A strict-correlation bound on the ground state of three electrons hopping on 10 sites of a triangular lattice

A finite lattice model has three spin-polarized electrons, at most one per site. Along two unit vectors at 60°, the sites are A (1,0), B (2,0), C (1,1), D (2,1), E (3,1), F (0,2), G (1,2), H (2,2), J (0,3), K (1,3):

  A B
   C D E
  F G H
   J K

The Coulomb pair energy 36/r is rounded to w = 36, 21, 18, 14, 12 at squared distances r² = 1, 3, 4, 7, 9. With n_i counting the particles on site i, the Hamiltonian is Ĥ = T + W, where W is the total repulsion and T hops with amplitude −t = −5 along the bonds AB, AC, BC, BD, CD, CF, CG, DE, DG, DH, EH, FG, FJ, GH, GJ, GK, HK, JK. E₀ is its lowest eigenvalue.

Bounds are rounded outwards (lower ones down, upper ones up). Gaps come from the printed numbers.

The pair energies are
   B  C  D  E  F  G  H  J  K
A 36 36 21 14 21 18 14 14 12
B    36 36 21 18 21 18 14 14
C       36 18 36 36 21 21 18
D          36 21 36 36 18 21
E             14 21 36 14 18
F                36 18 36 21
G                   36 36 36
H                      21 36
J                         36

Upper bounds. Without hopping, the best configuration (list of occupied sites) is AEJ, with repulsion 14 + 14 + 14 = 42, so E₀ ≤ 42. A trial vector from diagonalizing 120 states gives E₀ ≤ 21.47, with ⟨n⟩ = A 0.61, B 0.24, C 0.14, D 0.13, E 0.65, F 0.16, G 0.13, H 0.22, J 0.51, K 0.21. Gaps are relative to the 20.53 that hopping gains.

Lower bounds. For any potential u, Ĥ = (T + Σ u_i n_i) + (W − Σ u_i n_i). The first part describes free fermions, and is at least the sum of its lowest filled levels, which are rounded down here. The second is classical, and is at least its minimum over the 120 configurations.
1. Take u = 0. The filled levels sum to −20.06 − 10.26 − 8.10 = −38.42. The classical minimum is 42, at AEJ. So E₀ ≥ 3.58 (gap 87%).
2. Take the mean field of the trial occupations, Σ_{j≠i} w_ij ⟨n_j⟩, rounded and shifted: u = (0, 21, 33, 35, 1, 21, 35, 26, 5, 18). The filled levels sum to −2.74 − 1.28 + 0.48 = −3.54. The classical minimum is 54 − 68 = −14, at BFH. So E₀ ≥ −17.54 (gap 190%).
3. Maximize over u, which is Kohn–Sham theory with the strictly correlated functional, and round: u = (0, 5, 11, 13, 2, 7, 17, 8, 6, 7). The filled levels sum to −10.64 − 4.99 − 2.07 = −17.70. The classical minimum is 53 − 19 = 34, at ADJ (tied with ADK, AEG, AEJ, BFH, BFK, BHJ, CEJ and CEK). So E₀ ≥ 16.30 (gap 25%).

Before u is rounded, mixtures of the free ground states and of the classical minima share one density, A 0.52, B 0.28, C 0.20, D 0.18, E 0.53, F 0.25, G 0.17, H 0.28, J 0.37, K 0.21 (uncertified; rounding makes them total 2.99). The determinant of the filled levels is itself a trial state, with energy at most 24.0. The gap of 5.17 has two sources: the trial vector lies 1.63 above step 3's sum of levels and 3.54 above its classical minimum. Eight of the vector's likeliest configurations are
configuration | repulsion W | Σu | W − Σu above its minimum | probability
AEJ | 14 + 14 + 14 = 42 | 8 | 0 | 0.178
AEK | 14 + 12 + 18 = 44 | 9 | 1 | 0.089
BEJ | 21 + 14 + 14 = 49 | 13 | 2 | 0.071
AHJ | 14 + 14 + 21 = 49 | 14 | 1 | 0.070
AEG | 14 + 18 + 21 = 53 | 19 | 0 | 0.061
AEF | 14 + 21 + 14 = 49 | 9 | 6 | 0.051
CEJ | 18 + 21 + 14 = 53 | 19 | 0 | 0.048
ADJ | 21 + 14 + 18 = 53 | 19 | 0 | 0.045

Changing the hopping, with u optimized anew and each gap relative to that hopping's gain:
t | E₀ ≥, with u = 0 | E₀ ≥, best u | E₀ ≤ | gap
1 | 34.3 | 40.348 | 40.793 | 37%
2 | 26.6 | 35.85 | 37.60 | 40%
5 | 3.5 | 16.30 | 21.47 | 25%
8 | −19.5 | −5.50 | 1.39 | 17%
20 | −111.7 | −95.01 | −86.90 | 6.3%
80 | −572.5 | −553.88 | −545.32 | 1.5%